Error bounds on the electron repulsion of phosphine oxide

Phosphine oxide, H₃PO, has P–O in that order along the threefold axis z, and one H in the yz plane. It has P–H = 1.43 Å, P–O = 1.49 Å and ∠HPO = 118°. Ĥ is the Coulomb Hamiltonian of 6 electrons (20 more are frozen) in 9 orbitals: 7a₁² 3e⁴ of Hartree–Fock (RHF) in cc-pVDZ, and the span of their 6 most occupied MP2 natural virtuals. Its rounded integrals define a finite-basis problem, not the continuum one. Energies are in mEh, with totals counted from E(RHF) = −417.321 Eh. The Fock levels are 7a₁ −554 (74% on O), 3e −434 (76% on O), 4e 711, 8a₁ 780, 9a₁ 1693 and 5e 1974. Percentages are uncertified weights of orbitals on sets of like atoms and, below, of vectors in excitations i → a of the RHF determinant (only the largest are listed).

ψ is the lowest of 1292 ¹A′ states (in Cs), and A is the electron repulsion, Σ1/r_ij over pairs of the 6 active electrons (in Eh). Operators are projected on these states. Enclose ⟨A⟩ in ψ from the means E, a and standard deviations σ, Δ of Ĥ, A in trial states φ: configuration interaction truncated by excitation rank. A sharp floor under the second level may be used. Bounds are rounded outwards. Widths are taken from the printed bounds; other table entries, intermediate steps and diagnostics use unrounded values.

As an exception, ratios quoted in the text come from the printed numbers. Bounds on sin θ and the margin after ± are rounded up, and the worst-case cos θ down.

On the ¹A′ states, verified factorizations give A₋ = 4.62 ≤ A ≤ A₊ = 13.62. The determinant's Δ² = 1.80² is 56% 3e → 4e, 25% 7a₁ → 8a₁ and 7.1% 3e → 5e, and its σ² = 518² is 32% 7a₁ 3e → 4e 8a₁, 26% 3e² → 4e² and 12% 7a₁ 3e → 9a₁ 5e. The second ¹A′ level (98% 3e → 4e), rounded down, is β = 665. A verified Cholesky factorization of Ĥ − β plus a rank-one term proves that only ψ lies below it (this step needs the whole matrix, and is not timed below).

Write ψ = φ cos θ + χ sin θ, with χ ⊥ φ. Any admixture of levels above β adds to the spread of φ's energy, so (Temple, Eckart) tan θ ≤ σ/(β − E), which for CISD is 123.6/(665 + 92.3): at worst, sin θ = 0.1611 and cos θ = 0.9869. If B ⪰ 0 has mean b in φ, Cauchy–Schwarz gives ⟨B⟩ ≥ ⟨ψ|B|φ⟩²/b ≥ (b cos θ − Δ sin θ)²/b for a positive bracket (Weinhold). Here a = 7.274 and Δ = 1.468. For B = A − 4.62 the bracket is 2.654×0.9869 − 1.468×0.1611 = 2.383, so ⟨A⟩ ≥ 4.62 + 2.383²/2.654 ≈ 6.75. For B = 13.62 − A the bracket is 6.346×0.9869 − 1.468×0.1611 = 6.026, so ⟨A⟩ ≤ 13.62 − 6.026²/6.346 ≈ 7.90. Without Δ, the bound a ± (A₊ − A₋) sin θ = 7.274 ± 1.45 is 2.5 times as wide.

The same steps for each trial state, with the milliseconds taken to find it, give:
φ | dimension | ms | E | σ | a | Δ | sin θ ≤ | lower | upper
RHF | 1 | <0.1 | 0.0 | 518 | 7.428 | 1.80 | 0.615 | 5.05 | 11.32
CISD | 102 | 0.7 | −92.3 | 124 | 7.274 | 1.47 | 0.162 | 6.75 | 7.90
CISDT | 394 | 9 | −92.5 | 120 | 7.274 | 1.47 | 0.157 | 6.77 | 7.88
CISDTQ | 879 | 73 | −95.7 | 14.5 | 7.264 | 1.44 | 0.0191 | 7.20 | 7.33
CISDTQ5 | 1197 | 180 | −95.7 | 11.8 | 7.264 | 1.44 | 0.0156 | 7.218 | 7.311

The RHF value, 7.4284, is first excluded by CISDTQ, and CISDTQ5 proves that correlation in this space lowers ⟨A⟩ by 0.117 to 0.211 Eh. The width at CISDTQ5 is 57% of 0.164, the distance from RHF's 7.428 to the uncertified true 7.264.

Diagonalization (uncertified) gives E₀ = −95.76 and ⟨A⟩ = 7.2637, and locates the slack. For some of the trial states, the table compares the bound on sin θ that an exact E₀ would allow with the true value, and then shows what the error χ is made of and how much it changes ⟨A⟩:
φ | E − E₀ | Eckart's √((E − E₀)/(β − E₀)) | true sin θ | χ | unsigned cosine of χ and (A − a)φ | linear term, sin 2θ ⟨χ, Aφ⟩ | ⟨A⟩ − a
CISD | 3.4 | 0.068 | 0.029 | 88% quadruples | 0.12 | −0.010 | −0.010
CISDT | 3.2 | 0.066 | 0.028 | 93% quadruples | 0.13 | −0.011 | −0.010
CISDTQ | 0.037 | 0.0070 | 0.0026 | 70% 6-fold excitations | 0.010 | −7.4×10⁻⁵ | −7.4×10⁻⁵
CISDTQ5 | 0.025 | 0.0058 | 0.0022 | 99% 6-fold excitations | 0.022 | −0.00014 | −0.00014

At CISDT, the bound on sin θ is 5.6 times the truth: it allows for an error only 761 above E₀, while the root-mean-square excitation is 4230. For CISDT, (A − a)φ is 86% singles and χ mainly quadruples, and taking the two as parallel overstates the linear term 7.7-fold.

With CISDTQ5's sin θ ≤ 0.0156, other observables are bounded too:
observable | range | RHF | a | Δ | lower | upper
dipole moment μ_z, Σqz over all charges q, about the centre of nuclear charge (in D) | [−23.4, 13] | −4.07 | −4.03 | 5.33 | −4.20 | −3.85
inverse-distance sum at O, Σ1/r over the active electrons, with r measured from the O nucleus (in a₀⁻¹) | [2.47, 8.35] | 5.055 | 5.060 | 0.951 | 5.030 | 5.091

Varying P–H, with new orbitals, CISDTQ5 gives:
P–H | β − E | σ | sin θ ≤ | range | a | Δ | lower | upper
1.20 Å | 809 | 13.2 | 0.0164 | [4.97, 14.67] | 8.07 | 1.61 | 8.01 | 8.13
1.43 Å | 761 | 11.8 | 0.0156 | [4.62, 13.62] | 7.264 | 1.44 | 7.218 | 7.311
1.70 Å | 400 | 7.63 | 0.0191 | [4.02, 11.53] | 5.730 | 0.994 | 5.691 | 5.771

So ⟨A⟩ falls at each step from 1.20 Å to 1.70 Å.